Bounds on the lowest ²Σu⁺ and ⁴Σu⁺ levels of three electrons on four charges 5/4 (line with spacings R, 2R/3 and R, R = 1.5 bohr)

Three electrons move in the continuum around fixed point charges: X(1), X(2), X(3) and X(4) lie on a line in that order, with spacings R, 2R/3 and R, where R = 1.5. In atomic units Ĥ = h₁ + h₂ + h₃ + 1/r₁₂ + 1/r₁₃ + 1/r₂₃, with h = −∇²/2 − (5/4)/r_X(1) − (5/4)/r_X(2) − (5/4)/r_X(3) − (5/4)/r_X(4). Energies omit the Coulomb energy among the centres, (25/16)/1 + 2·(25/16)/1.5 + 2·(25/16)/2.5 + (25/16)/4 ≈ 5.286. The point group is D∞h, of whose rotations about the z axis only multiples of 45° are used to sort the states. In each of the sectors ²Σu⁺ (transforming like z) and ⁴Σu⁺, the levels are E₀ ≤ E₁ ≤ …, with each multiplet counted once. Enclose E₀.

Bounds are rounded outwards (lower ones and ρ down, upper ones up). Percentage gaps come from the printed numbers.

The simplest bound unites the centres. With the hydrogen-like g_A = −∇²/2 − 5/r_A, h = (1/4)g_X(1) + (1/4)g_X(2) + (1/4)g_X(3) + (1/4)g_X(4), so dropping the repulsion and filling each g's shells gives at least −28.125 for doublets (1s² 2s) and −18.75 for quartets (1s 2s 2p). The states of h below −0.626 are counted by the eigenvalues above 1 of its Birman–Schwinger kernel. Expanding that in 1540 Sturmians, with a bound on the rest, shows that eigenvalue number 28 is at most 0.976, so there are only 27: 5×σg + 4×σu + 3×πu + 2×πg + 2×δg + δu + φu. Gaussian orbitals |i⟩ approximate those, and 2×πu + 2×σu + 2×σg + πg + δg more allow for correlation. Bounds on their residuals prove h ≥ Σ eᵢ|i⟩⟨i| − 0.626(1 − P), where P projects on all 39. These are the main ones used below, with their radius about the centre of charge, their mean inverse distance from each kind of centre (which shows where they sit) and their e:

orbital | √⟨r²⟩ | ⟨1/r_X(1)⟩ | ⟨1/r_X(2)⟩ | e
1σg | 1.06 | 0.54 | 1.34 | −3.404
1σu | 1.79 | 0.77 | 0.78 | −2.572
2σg | 2.19 | 0.85 | 0.64 | −2.092
1πu | 1.92 | 0.43 | 0.64 | −1.750
2σu | 2.5 | 0.60 | 0.74 | −1.416
3σg | 2.6 | 0.39 | 0.50 | −1.365
1πg | 2.7 | 0.44 | 0.45 | −1.270
1δg | 3.0 | 0.32 | 0.39 | −1.056
3σu | 3.6 | 0.43 | 0.34 | −0.988
4σg | 4.2 | 0.34 | 0.34 | −0.961

Without repulsion a configuration has its bare energy, the sum of its e. Bazley's projection restores part of the repulsion: by Cauchy–Schwarz, 1/r₁₂ is at least the operator that is (Q r₁₂ Q)⁻¹ on a set Q of orbital pairs and 0 elsewhere. One use of it is to split Ĥ into pairs, as half the sum of hᵢ + hⱼ + 2/rᵢⱼ. Each term is then above −5.028 (³Σu⁺) as a triplet and −5.285 (¹Σg⁺) as a singlet. That gives (3/4)(−5.028 − 5.285) ≥ −7.735 for doublets, which have on average 3/2 pairs of each kind, and (3/2)(−5.028) ≥ −7.542 for quartets, whose three pairs are all triplets. With the three projected repulsions kept together, a state with an electron outside P is only known to lie above the other two electrons' bound plus that electron's −0.626. That is a ceiling on the bounds, at −5.970 − 0.626 = −6.596 for doublets and −5.480 − 0.626 = −6.106 for quartets. With all pairs in Q, the sectors with the lowest bounds are:

sector | lowest configuration | bare | configurations | E₀ ≥
²Σu⁺ | (1σg)² 1σu | −3.404 − 3.404 − 2.572 = −9.380 | 1039 | −7.500
²Σg⁺ | (1σg)² 2σg | −3.404 − 3.404 − 2.092 = −8.900 | 1066 | −7.131
²Πu | (1σg)² 1πu | −3.404 − 3.404 − 1.750 = −8.558 | 1616 | −6.754
²Πg | (1σg)² 1πg | −3.404 − 3.404 − 1.270 = −8.078 | 1560 | ceiling
²Δg | (1σg)² 1δg | −3.404 − 3.404 − 1.056 = −7.864 | 1259 | ceiling
⁴Σu⁺ | 1σg 1σu 2σg | −3.404 − 2.572 − 2.092 = −8.068 | 440 | −6.749
⁴Πg | 1σg 1σu 1πu | −3.404 − 2.572 − 1.750 = −7.726 | 747 | −6.331
⁴Σg⁺ | 1σg 1σu 2σu | −3.404 − 2.572 − 1.416 = −7.392 | 432 | ceiling
⁴Πu | 1σg 1σu 1πg | −3.404 − 2.572 − 1.270 = −7.246 | 745 | ceiling
⁴Δu | 1σg 1σu 1δg | −3.404 − 2.572 − 1.056 = −7.032 | 564 | ceiling

The next bare energies in ²Σu⁺ are (1σg)² 2σu at −8.224, 1σg 1σu 2σg at −8.068 and (1σg)² 3σu at −7.796. The next bare energies in ⁴Σu⁺ are 1σg 1σu 3σg at −7.341, 1σg 1σu 4σg at −6.937 and 1σg 2σg 2σu at −6.912. With Q limited to pairs of the lowest orbitals (53 s in all), the ceiling and the first two levels' bounds are:

orbitals | ²Σu⁺ ceiling | E₀ ≥ | E₁ ≥ | ⁴Σu⁺ ceiling | E₀ ≥ | E₁ ≥
2 | −6.680 | −7.632 | −7.615 | −6.148 | −7.615 | −6.914
3 | −6.660 | −7.603 | −7.451 | −6.131 | −6.871 | −6.831
5 | −6.653 | −7.597 | −7.444 | −6.131 | −6.871 | −6.831
7 | −6.639 | −7.566 | −7.002 | −6.118 | −6.790 | −6.454
12 | −6.639 | −7.561 | −6.759 | −6.117 | −6.787 | −6.453
18 | −6.631 | −7.552 | −6.751 | −6.116 | −6.777 | −6.150
27 | −6.630 | −7.548 | ceiling | −6.114 | −6.774 | −6.148
33 | −6.609 | −7.526 | ceiling | −6.111 | −6.761 | −6.139
39 | −6.596 | −7.500 | ceiling | −6.106 | −6.749 | −6.130

For a normalized ψ of K symmetrized correlated Gaussians, λ = ⟨Ĥ⟩ is an upper bound and r = (Ĥ − λ)ψ is the residual. If λ < ρ ≤ E₁, then (Ĥ − E₀)(Ĥ − ρ) ≥ 0, which gives Temple's E₀ ≥ λ − ‖r‖²/(ρ − λ). Even with half its kinetic energy, h is certified to stay above −4.6. So with T the electrons' kinetic energy and any s > 0, Ĥ + c ≥ (T + s)/2 for c = 13.8 + s/2. Dividing the product by Ĥ + c discounts the residual's short wavelengths, and gives the weighted bound E₀ ≥ λ − μ(ρ + c)/(ρ − λ) for a certified μ ≥ 2⟨r|(T + s)⁻¹|r⟩. Both norms are rounded up far enough to cover the rounding of λ.

²Σu⁺ has ρ = −6.596, s = 2 and c = 14.8:

K | λ | ‖r‖² | μ | Temple's bound | weighted bound | seconds
4 | −7.309 | 3.41 | 0.218 | −12.10 | −9.818 | 0.3
8 | −7.387 | 2.50 | 0.107 | −10.55 | −8.497 | 0.7
16 | −7.423 | 1.79 | 0.0484 | −9.59 | −7.904 | 1.7
32 | −7.440 | 1.27 | 0.0189 | −8.95 | −7.624 | 4.8
64 | −7.4464 | 0.703 | 0.00555 | −8.274 | −7.5000 | 16
128 | −7.4482 | 0.398 | 0.00148 | −7.916 | −7.4625 | 59
256 | −7.44869 | 0.197 | 0.000304 | −7.680 | −7.45162 | 240

In the last row ρ − λ = 0.85269, so the weighted bound subtracts 0.000304·8.204/0.85269 ≤ 0.00293.

⁴Σu⁺ has ρ = −6.13, s = 2 and c = 14.8:

K | λ | ‖r‖² | μ | Temple's bound | weighted bound | seconds
4 | −6.647 | 3.26 | 0.143 | −12.96 | −9.046 | 0.3
8 | −6.693 | 2.20 | 0.0583 | −10.61 | −7.591 | 0.6
16 | −6.715 | 1.54 | 0.0259 | −9.35 | −7.099 | 1.6
32 | −6.725 | 0.779 | 0.00777 | −8.04 | −6.839 | 4.2
64 | −6.7280 | 0.433 | 0.00215 | −7.453 | −6.7592 | 17
128 | −6.72875 | 0.253 | 0.000464 | −7.152 | −6.73547 | 56
256 | −6.72891 | 0.116 | 9.75×10⁻⁵ | −6.923 | −6.73033 | 220

In the last row ρ − λ = 0.59891, so the weighted bound subtracts 9.75×10⁻⁵·8.67/0.59891 ≤ 0.00142.

Here are the lower bounds together. In brackets is each one's gap to the best upper bound, relative to the ionization energy (the ion's ground energy, from a separate trial function, less this level's upper bound: −5.935 + 7.448 = 1.513 for ²Σu⁺) and the mean electron repulsion (1.267 for ⁴Σu⁺).

method | ²Σu⁺ | ⁴Σu⁺
united centres | −28.125 (1367%) | −18.75 (949%)
bare | −9.380 (128%) | −8.068 (106%)
pairs | −7.735 (19%) | −7.542 (64%)
Bazley, 39 orbitals | −7.500 (3.4%) | −6.749 (1.6%)
Temple | −7.680 (15%) | −6.923 (15%)
weighted | −7.45162 (0.19%) | −6.73033 (0.11%)
E₀ ∈ | [−7.45162, −7.44869] | [−6.73033, −6.72891]

⁴Σu⁺ − ²Σu⁺ is in [0.71836, 0.72271], and the first row whose bound on ⁴Σu⁺ proves that order is "Bazley, 39 orbitals". Adding at least 5.286 for the centres puts ²Σu⁺ above −2.166, at least 0.177 above separated centres with one 1s electron on a charge 5/4, one 1s electron on another charge 5/4 and one 1s electron on another charge 5/4 (−25/32 − 25/32 − 25/32 = −2.34375). Adding at least 5.286 for the centres puts ⁴Σu⁺ above −1.445, at least 0.898 above separated centres with one 1s electron on a charge 5/4, one 1s electron on another charge 5/4 and one 1s electron on another charge 5/4. The lowest doublet is ²Σu⁺, as the same methods give ²Σg⁺ ≥ −7.131, ²Πu ≥ −6.754 and at least −6.596 in every other sector. The lowest quartet is ⁴Σu⁺, as the same methods give ⁴Πg ≥ −6.331 and at least −6.106 in every other sector. The last trial functions have these means, which are not bounds (Σ runs over the electrons or their pairs, and equivalent centres are averaged):

state | kinetic energy | r₁₂ | Σ1/rᵢⱼ | Σ1/r_X(1) | Σ1/r_X(2)
²Σu⁺ | 3.133 | 2.27 | 1.700 | 1.960 | 2.953
⁴Σu⁺ | 3.790 | 2.85 | 1.267 | 2.151 | 2.563